Bazley's projection for a perturbed oscillator on the half-line

(a) A particle on the half-line x > 0, with ψ(0) = 0, has H = −d²/dx² + V with V = V₀ + P, V₀ = x²/4 and P = 6/(x²(x² + 1)) (ħ²/2m = 1). E₀ is its lowest energy. Bound E₀ from below using only matrix elements of 1/P.
(b) As in (a), with V₀ = 4x².

Bounds are rounded outwards (lower ones down, upper ones up). Gaps and percentages come from the rounded numbers as printed.

(a) Writing ψ = xf(x) makes f a radial function in 3 dimensions, with ∇²f = f″ + 2f′/x and weight x².

With V₀ alone the levels are eₙ = (1/2)(4n + 3), so E₀ ≥ 3/2. As P > 0, Cauchy–Schwarz gives P ≥ Σ|φᵢ⟩(M⁻¹)ᵢⱼ⟨φⱼ| over the first few eigenfunctions, with Mᵢⱼ = (φᵢ, φⱼ/P). This leaves all other levels unmoved. Here 1/P = x⁴/6 + x²/6. In units of ‖φ₀‖², integrals are averages over e^(−x²/2), with ⟨xⁿ⁺²⟩/⟨xⁿ⟩ = n + 3.

Start with φ₀ = e^(−x²/4):
  M₀₀ = ⟨x²/6 + x⁴/6⟩ = 1/2 + 5/2 = 3
The lowest level moves to 3/2 + 1/3 = 11/6, which is under e₁ = 7/2 and so bounds E₀.

Add φ₁ = (1 − x²/3)e^(−x²/4), of energy 7/2 and squared norm 2/3:
  M₀₁ = ⟨x²/6 + x⁴/9 − x⁶/18⟩ = 1/2 + 5/3 − 35/6 = −11/3
  M₁₁ = ⟨x²/6 + x⁴/18 − 5x⁶/54 + x⁸/54⟩ = 1/2 + 5/6 − 175/18 + 35/2 = 82/9
On this span the operator is diag(e) + M⁻¹diag(‖φ‖²) = [[539/250, 22/125], [33/125, 911/250]]. Its characteristic equation 100E² − 580E + 781 = 0 has no root below 2.12, which is under e₂ = 11/2 and so bounds E₀.

Add φ₂ = (1 − 2x²/3 + x⁴/15)e^(−x²/4), of energy 11/2 and squared norm 8/15:
  M₀₂ = ⟨x²/6 + x⁴/18 − x⁶/10 + x⁸/90⟩ = 1/2 + 5/6 − 21/2 + 21/2 = 4/3
  M₁₂ = ⟨x²/6 − 16x⁶/135 + 2x⁸/45 − x¹⁰/270⟩ = 1/2 − 112/9 + 42 − 77/2 = −76/9
  M₂₂ = ⟨x²/6 − x⁴/18 − 17x⁶/135 + 11x⁸/135 − 19x¹⁰/1350 + x¹²/1350⟩ = 1/2 − 5/6 − 119/9 + 77 − 1463/10 + 1001/10 = 776/45
On this span the operator is diag(e) + M⁻¹diag(‖φ‖²) = [[22653/9310, 1754/4655, 508/4655], [2631/4655, 35957/9310, 552/4655], [381/1862, 138/931, 10391/1862]]. Its characteristic equation 1064E³ − 12636E² + 47110E − 54417 = 0 has no root below 2.29, which is under e₃ = 15/2 and so bounds E₀.

Upper bound. Take f = (x² + x⁴)φ with φ = e^(−x²/2), where the prefactor cancels the denominator of P. Averaging over the normalized φ², ⟨xⁿ⁺²⟩/⟨xⁿ⟩ = (n + 3)/2, so ⟨x²⟩ = 3/2, ⟨x⁴⟩ = 15/4, ⟨x⁶⟩ = 105/8, ⟨x⁸⟩ = 945/16 and ⟨x¹⁰⟩ = 10395/32. Then
  norm = ⟨x⁸ + 2x⁶ + x⁴⟩ = 945/16 + 105/4 + 15/4 = 1425/16
  kinetic = ⟨x¹⁰ − 6x⁸ + 5x⁶ + 12x⁴ + 4x²⟩ = 10395/32 − 2835/8 + 525/8 + 45 + 6 = 2787/32
  potential = ⟨x¹⁰/4 + x⁸/2 + x⁶/4 + 6x⁴ + 6x²⟩ = 10395/128 + 945/32 + 105/32 + 45/2 + 9 = 18627/128
and E₀ ≤ (2787/32 + 18627/128)/(1425/16) = 397/152 < 2.612.

So 2.290 ≤ E₀ ≤ 2.612, a gap of 34% of the shift that P causes (0.952). Numerically (uncertified) E₀ ≈ 2.4518. On the same scale the lower bounds 1.500, 1.833, 2.120 and 2.290 miss it by 100%, 65%, 35% and 17%, and the upper by 17%.

(b) With V₀ alone the levels are eₙ = 2(4n + 3), so E₀ ≥ 6. Here 1/P = x⁴/6 + x²/6. In units of ‖φ₀‖², integrals are averages over e^(−2x²), with ⟨xⁿ⁺²⟩/⟨xⁿ⟩ = (n + 3)/4.

Start with φ₀ = e^(−x²):
  M₀₀ = ⟨x²/6 + x⁴/6⟩ = 1/8 + 5/32 = 9/32
The lowest level moves to 6 + 32/9 = 86/9, which is under e₁ = 14 and so bounds E₀.

Add φ₁ = (1 − 4x²/3)e^(−x²), of energy 14 and squared norm 2/3:
  M₀₁ = ⟨x²/6 − x⁴/18 − 2x⁶/9⟩ = 1/8 − 5/96 − 35/96 = −7/24
  M₁₁ = ⟨x²/6 − 5x⁴/18 − 4x⁶/27 + 8x⁸/27⟩ = 1/8 − 25/96 − 35/144 + 35/32 = 103/144
On this span the operator is diag(e) + M⁻¹diag(‖φ‖²) = [[6506/535, 896/535], [1344/535, 8354/535]]. Its characteristic equation 107E² − 2972E + 19868 = 0 has no root below 11.2, which is under e₂ = 22 and so bounds E₀.

Upper bound. Take f = (x² + x⁴)φ with φ = e^(−3x²/2), where the prefactor cancels the denominator of P. Averaging over the normalized φ², ⟨xⁿ⁺²⟩/⟨xⁿ⟩ = (n + 3)/6, so ⟨x²⟩ = 1/2, ⟨x⁴⟩ = 5/12, ⟨x⁶⟩ = 35/72, ⟨x⁸⟩ = 35/48 and ⟨x¹⁰⟩ = 385/288. Then
  norm = ⟨x⁸ + 2x⁶ + x⁴⟩ = 35/48 + 35/36 + 5/12 = 305/144
  kinetic = ⟨9x¹⁰ − 6x⁸ − 11x⁶ + 4x⁴ + 4x²⟩ = 385/32 − 35/8 − 385/72 + 5/3 + 2 = 1721/288
  potential = ⟨4x¹⁰ + 8x⁸ + 4x⁶ + 6x⁴ + 6x²⟩ = 385/72 + 35/6 + 35/18 + 5/2 + 3 = 149/8
and E₀ ≤ (1721/288 + 149/8)/(305/144) = 1417/122 < 11.62.

So 11.20 ≤ E₀ ≤ 11.62, a gap of 7.6% of the shift that P causes (5.50). Numerically (uncertified) E₀ ≈ 11.504. On the same scale the lower bounds 6.00, 9.55 and 11.20 miss it by 100%, 36% and 5.5%, and the upper by 2.1%.